The equation of state of the infinite-U Hubbard model on a chain with triangles, four-rings and four sites per cell

Spin-½ electrons move on an infinite one-dimensional lattice with sites A, B, C and D in each cell, and the operators c are projected so that no site is doubly occupied. Each cell's bonds, with the far end's cell offset in brackets, are of five types:
  α: A–B, B–C
  β: A–C
  γ: A–D, C–D
  δ: B–D
  ζ: B–A(1), C–B(1)
Coordination numbers are 4 for A and C, 5 for B, and 3 for D.

  H = −Σ_bonds t T_ij,

with T_ij = Σ_σ (c†_iσ c_jσ + h.c.) and n_i = n_i↑ + n_i↓. Here t = 1. Let e(n) be the ground-state energy per site at n electrons per site. What do bounds on it prove about the chemical potential, the charge gap at n = 1/2 and phase separation?

Bounds are rounded outwards (lower ones down, upper ones up), and the lines' intercepts down; a tiny safety margin can shift even round values. Percentages come from the printed numbers.

Lower bounds come from Anderson's argument. In a symmetry-averaged state equivalent terms have equal means, so one cell of H − μ Σ n_i has the same mean as any cluster operator h with the same total coefficient for each type of term. That mean is at least the lowest level of h over all particle numbers. The equivalent sites are A ~ C. The coefficients are optimized on the sites A0 B0 C0 D0 B1, and then on C0 A1 B1 C1 D1 A2 B2 C2 D2 A3, there with T_ij and S_i·S_j allowed on further pairs (S_i the spin at i), in 6 s a point. Sites are named by position, so B1 is site B of cell 1. Upper bounds are from matrix-product states of bond dimension up to 56. The gap between the two is given relative to the energy that the upper bound gains over uncorrelated sites, filled at random. These have energy 0.

At n = 1/2, with sites numbered from 1 as listed, the coefficients on five sites, at μ = 0.52, round to
  h = −0.38 T_12 − 1.62 T_23 − T_13 − 0.38 T_14 − 1.62 T_34 − T_24 − 2 T_35 − 0.48 n_1 − 0.56 n_3 − 0.52 n_2 − 0.52 n_4.
With 0, 1, 2, … electrons the lowest levels are about 0.00, −4.14, −5.818, −5.818, −5.09, −2.08. The proved minimum gives e ≥ [−5.8183 + 0.52 × 2]/4 ≥ −1.1946.

The table's other lower bounds, including all those on 10 sites, come from separate certificates that are not shown. Unless stated otherwise, what follows uses the better lower bound in each row. Each certificate holds at every density, as a line of slope μ below e(n).
n | lower bound, 5 sites | lower bound, 10 sites | upper bound | gap | the better bound's line
1/8 | −0.5126 | −0.4957 | −0.4778 | 3.7% | −0.0735 − 3.378n
1/4 | −0.9202 | −0.8529 | −0.8257 | 3.3% | −0.3734 − 1.918n
3/8 | −1.1763 | −1.0142 | −0.9898 | 2.5% | −0.6989 − 0.841n
1/2 | −1.1946 | −1.0682 | −1.0538 | 1.4% | −0.9677 − 0.201n
7/12 | −1.1294 | −0.9927 | −0.9580 | 3.6% | −1.7534 + 1.304n
5/8 | −1.0739 | −0.9347 | −0.9019 | 3.6% | −1.8572 + 1.476n
3/4 | −0.7985 | −0.7005 | −0.6757 | 3.7% | −2.244 + 2.058n
5/6 | −0.5631 | −0.5099 | −0.4850 | 5.1% | −2.6574 + 2.577n
7/8 | −0.4223 | −0.3961 | −0.3777 | 4.9% | −2.8829 + 2.842n
Exactly, e(0) = 0.

Since e is convex, its slopes on either side of n lie between those of any chords to a lower and a higher density. The best chords give:
  n = 1/8: μ ≥ (−0.4957 − 0)/0.125 ≥ −3.97 and μ ≤ (−0.8257 + 0.4957)/0.125 ≤ −2.64
  n = 1/4: μ ≥ (−0.8529 + 0.4778)/0.125 ≥ −3.01 and μ ≤ (−0.9898 + 0.8529)/0.125 ≤ −1.09
  n = 3/8: μ ≥ (−1.0142 + 0.8257)/0.125 ≥ −1.51 and μ ≤ (−1.0538 + 1.0142)/0.125 ≤ −0.31
  n = 1/2: μ ≥ (−1.0682 + 0.9898)/0.125 ≥ −0.63 and μ ≤ (−0.9580 + 1.0682)/(1/12) ≤ 1.33
  n = 7/12: μ ≥ (−0.9927 + 1.0538)/(1/12) ≥ 0.73 and μ ≤ (−0.6757 + 0.9927)/(1/6) ≤ 1.91
  n = 5/8: μ ≥ (−0.9347 + 1.0538)/0.125 ≥ 0.95 and μ ≤ (−0.6757 + 0.9347)/0.125 ≤ 2.08
  n = 3/4: μ ≥ (−0.7005 + 0.9019)/0.125 ≥ 1.61 and μ ≤ (−0.3777 + 0.7005)/0.125 ≤ 2.59
  n = 5/6: μ ≥ (−0.5099 + 0.6757)/(1/12) ≥ 1.98 and μ ≤ (−0.3777 + 0.5099)/(1/24) ≤ 3.18
  n = 7/8: μ ≥ (−0.3961 + 0.6757)/0.125 ≥ 2.23
The charge gap at n = 1/2, the jump of the slope, is at most 1.33 + 0.63 = 1.96. Chords cannot show that it is positive.

If two densities coexist, e is linear between them. That rules out these pairs, and any that enclose them:
  0 and 1/4: mixed with weights 1/2 and 1/2, they have energy at least −0.4265, but e(1/8) ≤ −0.4778;
  1/8 and 3/8: mixed with weights 1/2 and 1/2, they have energy at least −0.7550, but e(1/4) ≤ −0.8257;
  1/4 and 1/2: mixed with weights 1/2 and 1/2, they have energy at least −0.9606, but e(3/8) ≤ −0.9898;
  3/8 and 7/12: mixed with weights 2/5 and 3/5, they have energy at least −1.0013, but e(1/2) ≤ −1.0538;
  1/2 and 3/4: mixed with weights 1/2 and 1/2, they have energy at least −0.8844, but e(5/8) ≤ −0.9019;
  7/12 and 5/6: mixed with weights 1/3 and 2/3, they have energy at least −0.6709, but e(3/4) ≤ −0.6757;
  5/8 and 7/8: mixed with weights 1/2 and 1/2, they have energy at least −0.6654, but e(3/4) ≤ −0.6757.

At a given μ the density minimizes e − μn. A line a + sn and a trial value Φ of e − μn then require a + (s − μ)n ≤ Φ.
  At μ = −2 the state with n = 1/4 reaches −0.3257, so n ≥ (−0.3257 + 0.0735)/(−3.378 + 2) ≥ 0.18 and n ≤ (−0.3257 + 0.6989)/(−0.841 + 2) ≤ 0.33.
  At μ = −1 the state with n = 3/8 reaches −0.6148, so n ≥ (−0.6148 + 0.3734)/(−1.918 + 1) ≥ 0.26 and n ≤ (−0.6148 + 0.9677)/(−0.201 + 1) ≤ 0.45.
  At μ = 0.5 the state with n = 1/2 reaches −1.3038, so n ≥ (−1.3038 + 0.9677)/(−0.201 − 0.5) ≥ 0.47 and n ≤ (−1.3038 + 1.7534)/(1.304 − 0.5) ≤ 0.56.
  At μ = 1.5 the state with n = 5/8 reaches −1.8394, so n ≥ (−1.8394 + 0.9677)/(−0.201 − 1.5) ≥ 0.51 and n ≤ (−1.8394 + 2.2440)/(2.058 − 1.5) ≤ 0.73.